N-representability conditions along a potential curve: starting from two Be–C σ bonds and two empty orbitals of the molecule [CH3][Be][CH3] with its Be–C3 bond stretched to 2.40 Å

We compare three geometries.
A. The molecule C₂H₆Be (SMILES [CH3][Be][CH3], with its heavy atoms numbered from the left), with its Be–C3 bond stretched from 1.72 to 2.40 Å. Its heavy atoms lie along y. Bond lengths in Å: C1–Be 1.72.
B. The molecule C₂H₆Be, with its Be–C3 bond stretched from 1.72 to 3.40 Å. Its heavy atoms lie along y. Bond lengths in Å: C1–Be 1.72.
C. The molecule C₂H₆Be, with its Be–C3 bond stretched from 1.72 to 4.15 Å. Its heavy atoms lie along y. Bond lengths in Å: C1–Be 1.73.

We keep 4 electrons in 6 localized RHF/6-31G orbitals, and freeze the other 18. Filled in the mean field: 1 = σ(C1–Be), 2 = σ(Be–C3). Empty: 3 = px(Be), 4 = pz(Be), 5 = σ*(Be–C3), 6 = σ*(C1–Be).

H = Σ h_pq E_pq + ½ Σ (pq|rs)(E_pq E_rs − δ_qr E_ps), where E_pq = a_p†a_q + b_p†b_q, and a and b annihilate up and down electrons. Our bounds are for this finite model, defined by these rounded integrals, with h_pq = h_qp, (pq|rs) = (qp|rs) = (rs|pq) and all others zero. Repulsion integrals under 15 were replaced by their mean field. All energies are in millihartree. H leaves out the nuclear repulsion and the frozen electrons' energy, which change with the geometry, so only the gaps can be compared between geometries. Each integral is given at A/B/C.
h11 = −1533/−1490/−1470, h22 = −1278/−1024/−927, h33 = −1025/−956/−924, h44 = −1025/−956/−924, h55 = −972/−955/−927, h66 = −813/−768/−742, h12 = −19/−19/−21, h15 = 39/17/21, h16 = −21/−35/−39, h25 = −29/−53/−66, h26 = 11/32/27, h56 = 92/60/47
(11|11) = 586/582/580, (11|22) = 208/178/166, (11|33) = 328/328/328, (11|44) = 328/328/328, (11|55) = 239/220/213, (11|66) = 496/488/483, (22|22) = 481/391/355, (22|33) = 280/230/209, (22|44) = 280/230/209, (22|55) = 443/365/330, (22|66) = 227/194/180, (33|33) = 369/367/367, (33|44) = 329/328/328, (33|55) = 305/275/260, (33|66) = 327/323/323, (44|44) = 369/367/367, (44|55) = 305/275/260, (44|66) = 327/323/323, (55|55) = 442/377/342, (55|66) = 255/234/226, (66|66) = 454/444/438
(13|13) = 22/23/23, (14|14) = 22/23/23, (16|16) = 108/105/103, (23|23) = 20/18/18, (24|24) = 20/18/18, (25|25) = 123/134/147, (34|34) = 20/20/20, (35|35) = 32/30/30, (36|36) = 33/31/30, (45|45) = 32/30/30, (46|46) = 33/31/30, (56|56) = 0/0/15
(11|15) = −39/−47/−52, (11|16) = 80/77/74, (11|25) = 50/62/71, (11|26) = −20/−26/−29, (11|56) = 0/−25/−35, (22|15) = 0/15/15, (22|16) = −29/−21/−18, (22|25) = −71/−71/−76, (22|26) = 29/21/16, (22|56) = 24/25/24, (33|16) = −39/−39/−38, (33|25) = 61/79/91, (44|16) = −39/−39/−38, (44|25) = 61/79/91, (55|16) = −35/−27/−23, (55|25) = −47/−28/−20, (55|26) = 21/17/16, (55|56) = 23/26/26, (66|15) = −25/−31/−35, (66|16) = 60/59/57, (66|25) = 51/65/75, (66|26) = 0/−19/−20, (66|56) = 0/−17/−24
(12|16) = 0/0/−15, (13|35) = 16/17/17, (13|36) = −25/−25/−24, (14|45) = 16/17/17, (14|46) = −25/−25/−24, (15|16) = 0/−19/−23, (16|56) = 0/0/−18, (23|35) = 25/23/23, (24|45) = 25/23/23, (35|36) = −18/−16/−16, (45|46) = −18/−16/−16

We want one set of conditions that bounds the energy E of the lowest singlet well at all three geometries. Which are needed where? The variational 2-RDM (two-electron reduced density matrix) lower bound, or bootstrap, is a semidefinite program. Its unknowns are the one- and two-body moments (expectation values), and it minimizes ⟨H⟩ under conditions that the true state meets. The moments that it finds, the minimizer, need not be those of any state. They can be taken real, and averaged over spin rotations and the changes of orbitals' signs that leave H unchanged. We start with the sum rules ⟨N⟩ = 4, ⟨E_pq N⟩ = 4⟨E_pq⟩ and ⟨S²⟩ = 0, and with ⟨O†O⟩ ≥ 0 for every O that removes two electrons (the P condition), adds two (Q) or moves one (G). At each step we try further conditions, going on to larger ones, up to a limit, if none gains much. We shortlist them by their results, and from that list keep the cheapest that lowers the largest gap at least nine tenths as much as the best.

For orbital 1, say, n1 = E11, m1 = 2 − n1, S1 is its spin, and z1, s1 and d1 project on zero, single and double occupation. Numbers are computed in floating point unless they are called proved. Proved bounds are rounded outwards. Unproved energies and gains can be off by 1 in their last digit, as we round them so that they add up. Working uses the printed numbers, an expectation value given without working uses the unrounded moments, and a 0 may be a small number rounded.

The upper bounds come from trial states. Their main configurations are given as the number of electrons in each orbital, with their weights rounded down.
At A, the lowest singlet eigenvector is at −3754.730, with 220000 96.1%, 200020 3.0%, 020002 0.59%, 200011 0.07%, 022000 0.03%, 020200 0.03%.
At B, the lowest singlet eigenvector is at −3408.647, with 220000 83.9%, 200020 14.2%, 210010 0.63%, 020002 0.51%, 200011 0.15%, 020011 0.08%.
At C, the lowest singlet eigenvector is at −3295.969, with 220000 69.9%, 200020 26.7%, 210010 1.9%, 020002 0.40%, 110020 0.24%, 000022 0.15%.

Step 1. P, Q and G leave gaps of 0.467, 1.163 and 1.590.

We look at A. We show a few of the moments, rounded, in units of 10⁻⁵. We mostly pick ones that differ a lot from the trial state's, or that a test below depends on.
moment | meaning | trial state | minimizer
d3 | px(Be) doubly occupied | 63 | 102
d4 | pz(Be) doubly occupied | 63 | 102
m1m2 | holes in σ(C1–Be) times holes in σ(Be–C3) | 111 | 1568
m1n5 | holes in σ(C1–Be) times electrons in σ*(Be–C3) | 137 | 1184
m2n6 | holes in σ(Be–C3) times electrons in σ*(C1–Be) | 229 | 1406
E52 | an electron from σ(Be–C3) to σ*(Be–C3) | 1929 | 1983
E61² | a pair from σ(C1–Be) to σ*(C1–Be) | −15571 | −15790
Against the trial state, the minimizer changes the terms of H that move no electrons by +1.13. Among the others, it saves most on moving a pair from σ(C1–Be) to σ*(C1–Be) (−0.24), then an electron from σ(Be–C3) to σ*(Be–C3) (−0.18), then an electron from σ(Be–C3) to σ*(C1–Be) (−0.17).
With K = n3 + n4 + n5 + n6 electrons excited, ⟨K(K − 1)⟩/⟨K⟩ would be 1 for double excitations alone. It is 1.02 in the trial state and 1.36 in the minimizer, whose excitations come in larger bunches.

To find the numbered tests, we scan thousands of simple inequalities at the minimizer, and pick a few that it breaks, favouring short ones with a large estimated gain.

(1) An odd number of electrons in σ(Be–C3) leaves a net spin. With Y = m2 − 1 and T = S2 + 2 S3 + 2 S4, Y + 2Tz is odd, so its square is at least 1, and averaging over rotations gives 3Y² + 4T² ≥ 3.
⟨Y²⟩ = ⟨1 − m2 + 2 z2⟩ = 100000 − 6607 + 2(3224) = 99841
⟨T²⟩ = ⟨¾ s2 + 3 s3 + 3 s4 + 4 S2·S3 + 4 S2·S4 + 8 S3·S4⟩ = ¾(158) + 3(6) + 3(6) + 4(−14) + 4(−14) + 8(2) = 58.5
⟨3Y² + 4T² − 3⟩ = 3(99841) + 4(58.5) − 300000 = −243, which is impossible. The trial state gives 0.

We look at B. The unit is now 10⁻⁴.
moment | meaning | trial state | minimizer
d4 | pz(Be) doubly occupied | 9 | 22
m1m2 | holes in σ(C1–Be) times holes in σ(Be–C3) | 64 | 267
m2n6 | holes in σ(Be–C3) times electrons in σ*(C1–Be) | 73 | 206
S2·S4 | spin correlation of σ(Be–C3) and pz(Be) | 0 | −7
E52 | an electron from σ(Be–C3) to σ*(Be–C3) | 606 | 598
Against the trial state, the minimizer changes the terms of H that move no electrons by +2.66. Among the others, it saves most on moving an electron from σ(Be–C3) to σ*(Be–C3) (−0.76), then a pair from σ(C1–Be) to σ*(C1–Be) (−0.38), then a pair from σ(C1–Be) to px(Be) (−0.37).

(2) The spin of σ(Be–C3) can couple to pz(Be) only while that holds one electron, and S2·S4 is −¾ in a singlet and ¼ in a triplet. So S2·S4 ≥ −¾ s4.
⟨¾ s4 + S2·S4⟩ = ¾(4) + (−7) = −4, which is impossible. The trial state gives 0.

We look at C.
moment | meaning | trial state | minimizer
d3 | px(Be) doubly occupied | 12 | 26
d4 | pz(Be) doubly occupied | 12 | 26
m1m2 | holes in σ(C1–Be) times holes in σ(Be–C3) | 143 | 337
m2n6 | holes in σ(Be–C3) times electrons in σ*(C1–Be) | 100 | 227
E52 | an electron from σ(Be–C3) to σ*(Be–C3) | 632 | 606
Against the trial state, the minimizer changes the terms of H that move no electrons by +2.78. Among the others, it saves most on moving an electron from σ(Be–C3) to σ*(Be–C3) (−0.74), then a pair from σ(C1–Be) to σ*(C1–Be) (−0.51), then an electron from σ*(Be–C3) to σ*(C1–Be) (−0.46).

(3) The spin of pz(Be) can't pair fully with σ(Be–C3) and σ*(Be–C3) at once. They have spin j ≤ 1, and its product with a spin ½ is at least −(j + 1)/2. So S4·(S2 + S5) ≥ −s4.
⟨s4 + S2·S4 + S4·S5⟩ = 5 + (−9) + (−1) = −5, which is impossible. The trial state gives 0.

(4) An odd number of electrons in σ(Be–C3) leaves a net spin. With Y = m2 − 1 and T = S2 + 2 S3, Y + 2Tz is odd, so 3Y² + 4T² ≥ 3.
⟨Y²⟩ = ⟨1 − m2 + 2 z2⟩ = 10000 − 5724 + 2(2722) = 9720
⟨T²⟩ = ⟨¾ s2 + 3 s3 + 4 S2·S3⟩ = ¾(280) + 3(5) + 4(−9) = 189
⟨3Y² + 4T² − 3⟩ = 3(9720) + 4(189) − 30000 = −84, which is impossible. The trial state gives 0.

Erdahl's T1 condition is ⟨O†O + OO†⟩ ≥ 0 for any sum O of products of three annihilators. The three-body terms cancel. T2 is like T1, but for products of a creator followed by two annihilators. Braces limit O to some orbitals. Three sets in braces give the orbitals for each of O's three factors. Doublet or quartet limits O to that spin. We can ask that a few orbitals have a positive reduced density matrix, with only the electron numbers and spins that the other orbitals can complete. Its higher moments are new unknowns, shared with any other condition on those orbitals.
A condition's cost is its number of Lagrange multipliers: one for an equation or inequality, and r(r + 1)/2 for each spin block with r rows, which makes 2034 for P, Q and G. Its gain is the rise in the bound when we add it and solve again.
To search for good orbitals for a type of condition, we estimate the gains of many choices at one geometry, solve with up to three of the most promising, and list the best at that geometry. Other candidates may just take the orbitals of a numbered test. In all we solve with 24 conditions, and list 13.
condition | cost | gain at A | gain at B | gain at C | largest gap
(4) alone | 1 | 0.003 | 0.016 | 0.020 | 1.570
density matrix of {2,4} | 15 | 0.003 | 0.016 | 0.020 | 1.570
T1 on {1,2}{2,5}{2,5} | 22 | 0.000 | 0.003 | 0.018 | 1.572
(2) for every choice of orbitals | 30 | 0.020 | 0.095 | 0.072 | 1.518
(4) for every choice of orbitals | 30 | 0.020 | 0.095 | 0.072 | 1.518
T1 on {1,5,6} | 37 | 0.004 | 0.045 | 0.029 | 1.561
quartet T2 on {1,2,5} | 45 | 0.087 | 0.316 | 0.401 | 1.189
(3) for every choice of orbitals | 60 | 0.016 | 0.083 | 0.090 | 1.500
density matrix of {2,3,4} | 91 | 0.023 | 0.084 | 0.070 | 1.520
density matrix of {1,2,5} | 91 | 0.138 | 0.360 | 0.463 | 1.127
doublet T1 on {2,5}{1,2,5}{2,5,6} | 105 | 0.032 | 0.140 | 0.097 | 1.493
quartet T2 on {1,2,5}†{1,5,6}{2,5,6} | 171 | 0.211 | 0.528 | 0.643 | 0.947
T1 on {1,2,5,6} | 220 | 0.083 | 0.217 | 0.193 | 1.397
We keep quartet T2 on {1,2,5}†{1,5,6}{2,5,6}, and the gaps become 0.256, 0.635 and 0.947.

Step 2. The largest gap is at C. The unit is now 10⁻⁵.
moment | meaning | trial state | minimizer
d3 | px(Be) doubly occupied | 123 | 205
n3 | electrons in px(Be) | 246 | 482
m1m2 | holes in σ(C1–Be) times holes in σ(Be–C3) | 1426 | 2285
S3·S6 | spin correlation of px(Be) and σ*(C1–Be) | 0 | 35
E52 | an electron from σ(Be–C3) to σ*(Be–C3) | 6322 | 6089

(5) W = S2·S3 − 3 S3·S6 vanishes unless px(Be) has an unpaired electron. If only orbital 2 has one too, W ≥ −¾, and if only 6 has, W ≥ −¾. If both have, W is −½ in the quartet and ½ ± ½√13 in the doublets. So, rounding down, W ≥ −(11/8) s3.
⟨(11/8) s3 + S2·S3 − 3 S3·S6⟩ = (11/8)(71) + (−77) − 3(35) ≈ −84, which is impossible. The trial state gives 0.

(6) The spin of σ*(C1–Be) can couple to px(Be) only while that holds one electron. So S3·S6 ≤ ¼ s3.
⟨¼ s3 − S3·S6⟩ = ¼(71) − 35 = −17.25, which is impossible. The trial state gives 0.

T2′ extends T2 by letting each of its two squares add its own single annihilators, on any of the same orbitals, to O.
We solve with 20 conditions, and list 10.
condition | cost | gain at A | gain at B | gain at C | largest gap
(5) alone | 1 | 0.001 | 0.016 | 0.014 | 0.933
density matrix of {3,6} | 15 | 0.001 | 0.010 | 0.013 | 0.934
(6) for every choice of orbitals | 30 | 0.006 | 0.047 | 0.049 | 0.898
quartet T2 on {2,5,6} | 45 | 0.009 | 0.151 | 0.158 | 0.789
(5) for every choice of orbitals | 120 | 0.017 | 0.085 | 0.079 | 0.868
doublet T2 on {3,4}†{2,6}{3,4} | 136 | 0.008 | 0.049 | 0.031 | 0.916
T1 on {1,2,5,6} | 220 | 0.001 | 0.054 | 0.044 | 0.903
T2 on {2,5,6}†{2,6}{5,6} | 276 | 0.009 | 0.151 | 0.158 | 0.789
quartet T2 on {1,2,5,6} | 300 | 0.090 | 0.418 | 0.620 | 0.327
T2′ on {2,5,6} | 606 | 0.020 | 0.155 | 0.160 | 0.787
We keep quartet T2 on {1,2,5,6}, and the gaps become 0.166, 0.217 and 0.327.

Step 3. The largest gap is at C. The unit is now 10⁻⁴.
moment | meaning | trial state | minimizer
m1m2 | holes in σ(C1–Be) times holes in σ(Be–C3) | 143 | 192
m2n6 | holes in σ(Be–C3) times electrons in σ*(C1–Be) | 100 | 134
S1·S2 | spin correlation of σ(C1–Be) and σ(Be–C3) | −23 | −31
E52 | an electron from σ(Be–C3) to σ*(Be–C3) | 632 | 616
E31E35 | electrons from σ(C1–Be) to px(Be) and from σ*(Be–C3) to px(Be) | −199 | −242

We solve with 29 conditions, and list 12. From a long list like this one we also drop some at random, but never the best of all at that geometry.
condition | cost | gain at A | gain at B | gain at C | largest gap
T1 on {1,2,3} | 37 | 0.000 | 0.000 | 0.000 | 0.327
quartet T2 on {1,4,5,6} | 300 | 0.000 | 0.000 | 0.000 | 0.327
quartet T2 on {3,4}†{1,3,4,5,6}{2,3,4,5,6} | 465 | 0.000 | 0.016 | 0.041 | 0.286
T1 on {2,5}{1,3,4,5}{2,3,4,5} | 510 | 0.024 | 0.020 | 0.033 | 0.294
T2′ on {2,3,4} | 606 | 0.000 | 0.006 | 0.010 | 0.317
T1 on {2,3,5}{2,4,5}{1,3,4,5} | 650 | 0.024 | 0.020 | 0.033 | 0.294
T1 on {1,2,3,4,5} | 875 | 0.024 | 0.030 | 0.033 | 0.294
density matrices of {1,2,5,6} and {2,3,4,5} | 1014 | 0.135 | 0.102 | 0.169 | 0.158
doublet T2 on {1,2,5,6}†{1,2,5}{2,5,6} | 1596 | 0.035 | 0.025 | 0.068 | 0.259
T2′ on {1,5,6}†{1,2,5}{1,2,5,6} | 1602 | 0.039 | 0.024 | 0.058 | 0.269
doublet T2 on {1,2,5,6}†{1,2,5}{1,2,5,6} | 1830 | 0.036 | 0.028 | 0.073 | 0.254
all of T1 | 2695 | 0.115 | 0.127 | 0.194 | 0.133
We keep all of T1, and the gaps become 0.051, 0.090 and 0.133.

The non-parallelity error, the largest gap less the smallest, has gone from 1.123 to 0.082. For comparison, P, Q and G would leave 0.142, 0.444 and 0.688 with all of T1 at a cost of 2695, or 0.004, 0.020 and 0.036 with all of T2′ at a cost of 30201.

For the conditions that we kept, the Lagrange multipliers write H as a constant plus terms with nonnegative expectation values (a sum-of-squares certificate, too long to print). Rounding them and the trial states, checking in exact arithmetic and rounding the result outwards proves −3754.782 ≤ E(A) ≤ −3754.730, −3408.738 ≤ E(B) ≤ −3408.646 and −3296.102 ≤ E(C) ≤ −3295.968.
Evaluating the certificate in the trial state shows where the remaining gap at C is, rounded so as to add up: 0.039 in P, 0.013 in G, 0.016 in quartet T2 on {1,2,5,6} and 0.065 in all of T1. The other conditions have under 0.001 each.